Th⁴⁶⁺ with a weaker or stronger exclusion principle

Th⁴⁶⁺ (ruthenium-like thorium) has 44 electrons and a fixed nucleus, with H = Σᵢ(−½∇ᵢ² − 90/rᵢ) + W (continuum, nonrelativistic, atomic units), where W sums 1/rᵢⱼ over 946 pairs. Suppose that the electrons were fermions with g spin states: g = 2 is the real case, and g = 44 has the same lowest energy as bosons. Bound the lowest energy E(g) for g = 1, 2, 6, 8, 12 and 44.

Bounds on energies and on their ratios are rounded outwards (lower ones down, upper ones up). Gaps and percentages come from the printed numbers.

Without W, shell n holds gn² particles at −4050/n²:

g | shell populations | Σ 1/(2n²) | E(g) ≥
1 | 1, 4, 9, 16, 14 | 57/25 | −18468
2 | 2, 8, 18, 16 | 7/2 | −28350
6 | 6, 24, 14 | 61/9 | −54900
8 | 8, 32, 4 | 74/9 | −66600
12 | 12, 32 | 10 | −81000
44 | 44 | 22 | −178200

Smearing the 44 electrons to Gaussians of width s lowers their repulsion, and their difference from a screening charge (charges q shaped like exp(−r²/a²)) has a positive Coulomb energy. Dropping that square gives Onsager's inequality W ≥ Σᵢu(rᵢ) − D, with u(r) = maxₛ[Σq erf(r/√(a² + s²))/r − 1/(√(2π)s)] and D = ΣΣqq′/√(π(a² + a′²)). That leaves independent electrons, whose lowest levels we add up. This holds for every g, with g(2l + 1) places in each level of −½∇² − 90/r + u.

For g = 1, (q, a) = (1.7, 0.026), (5.7, 0.072), (15.9, 0.18), (20.7, 0.43) gives D ≤ 3214.51 and, per electron, the lower bounds 1s −3779.38, 2s −785.72, 2p³ −776.26, 3s −276.61, 3p³ −270.91, 3d⁵ −259.63, 4s −125.39, 4p³ −122.18, 4d⁵ −115.94, 4f⁷ −107.14, 5s −68.69, 5p³ −66.94, 5d⁵ −63.59, 5f⁵ −59.01, so E(1) ≥ −11985.49 − 3214.51 ≥ −15200. Hartree–Fock for 1s 2s 2p³ 3s 3p³ 3d⁵ 4s 4p³ 4d⁵ 4f⁷ 5s 5p³ 5d⁵ 5f⁵ gives E(1) ≤ −15052.

For g = 2, (q, a) = (1.6, 0.016), (5.5, 0.044), (15.8, 0.11), (20.9, 0.28) gives D ≤ 4993.00 (the unrounded sum of self-energies near 63.8, 274, 905, 622 and cross terms near 212, 257, 135, 828, 458, 1239) and, per electron, the lower bounds 1s² −3637.05, 2s² −700.17, 2p⁶ −681.36, 3s² −235.17, 3p⁶ −226.00, 3d¹⁰ −208.63, 4s² −108.05, 4p⁶ −103.78, 4d⁸ −95.97, so E(2) ≥ −18281.78 − 4993.00 ≥ −23275. Hartree–Fock for [Kr] 4d⁸ gives E(2) ≤ −22963.

For g = 6, (q, a) = (2.4, 0.01), (3.9, 0.021), (20.6, 0.056), (17.1, 0.17) gives D ≤ 10110.59 and, per electron, the lower bounds 1s⁶ −3283.01, 2s⁶ −549.16, 2p¹⁸ −506.35, 3s⁶ −186.28, 3p⁸ −172.41, so E(6) ≥ −34604.28 − 10110.59 ≥ −44715. Hartree–Fock for 1s⁶ 2s⁶ 2p¹⁸ 3s⁶ 3p⁸ gives E(6) ≤ −43895.

For g = 8, (q, a) = (3, 0.0095), (4.9, 0.02), (27.5, 0.059), (8.5, 0.15) gives D ≤ 13048.55 and, per electron, the lower bounds 1s⁸ −3137.24, 2s⁸ −491.29, 2p²⁴ −440.32, 3s⁴ −172.59, so E(8) ≥ −40286.28 − 13048.55 ≥ −53335. Hartree–Fock for 1s⁸ 2s⁸ 2p²⁴ 3s⁴ gives E(8) ≤ −52252.

For g = 12, (q, a) = (2.6, 0.0078), (7.7, 0.016), (19.9, 0.054), (13.7, 0.092) gives D ≤ 15566.50 and, per electron, the lower bounds 1s¹² −2991.68, 2s¹² −461.18, 2p²⁰ −406.12, so E(12) ≥ −49556.72 − 15566.50 ≥ −65124. Hartree–Fock for 1s¹² 2s¹² 2p²⁰ gives E(12) ≤ −63747.

For g = 44, (q, a) = (5.7, 0.0069), (24.2, 0.015), (14, 0.029) gives D ≤ 44307.26 (the unrounded sum of self-energies near 1878, 15576, 2696 and cross terms near 9427, 3021, 11709) and, per electron, the lower bounds 1s⁴⁴ −2028.98, so E(44) ≥ −89275.12 − 44307.26 ≥ −133583. Hartree–Fock for 1s⁴⁴ gives E(44) ≤ −129528. By hand, 44 copies of exp(−ζr) with ζ = 90 − 5 × 43/16 = 76.5625 give −44ζ²/2 ≤ −128959.

Each gap, split by evaluating the steps in the determinant, against its exchange and self-interaction energy X (uncertified):

g | gap | gap/upper bound's size | smearing loss | dropped square | the rest | X | gap/X
1 | 148 | 0.98% | 55 | 91 | 2 | 263 | 0.56
2 | 312 | 1.4% | 138 | 172 | 2 | 330 | 0.95
6 | 820 | 1.9% | 367 | 448 | 5 | 477 | 1.7
8 | 1083 | 2.1% | 479 | 597 | 7 | 547 | 2.0
12 | 1377 | 2.2% | 601 | 766 | 10 | 607 | 2.3
44 | 4055 | 3.1% | 1625 | 2401 | 29 | 1026 | 4.0

Thomas–Fermi theory would make E proportional to g^(2/3), which ratios of the bounds can test.

g | (g/2)^(2/3) | E(g)/E(2), certified | that scaling is
1 | 0.630 | 0.646 to 0.662 | too small
6 | 2.080 | 1.885 to 1.948 | too large
8 | 2.520 | 2.244 to 2.323 | too large
12 | 3.302 | 2.738 to 2.837 | too large
44 | 7.851 | 5.565 to 5.818 | too large

So the exclusion principle costs Th⁴⁶⁺ between 106253 and 110620 hartree.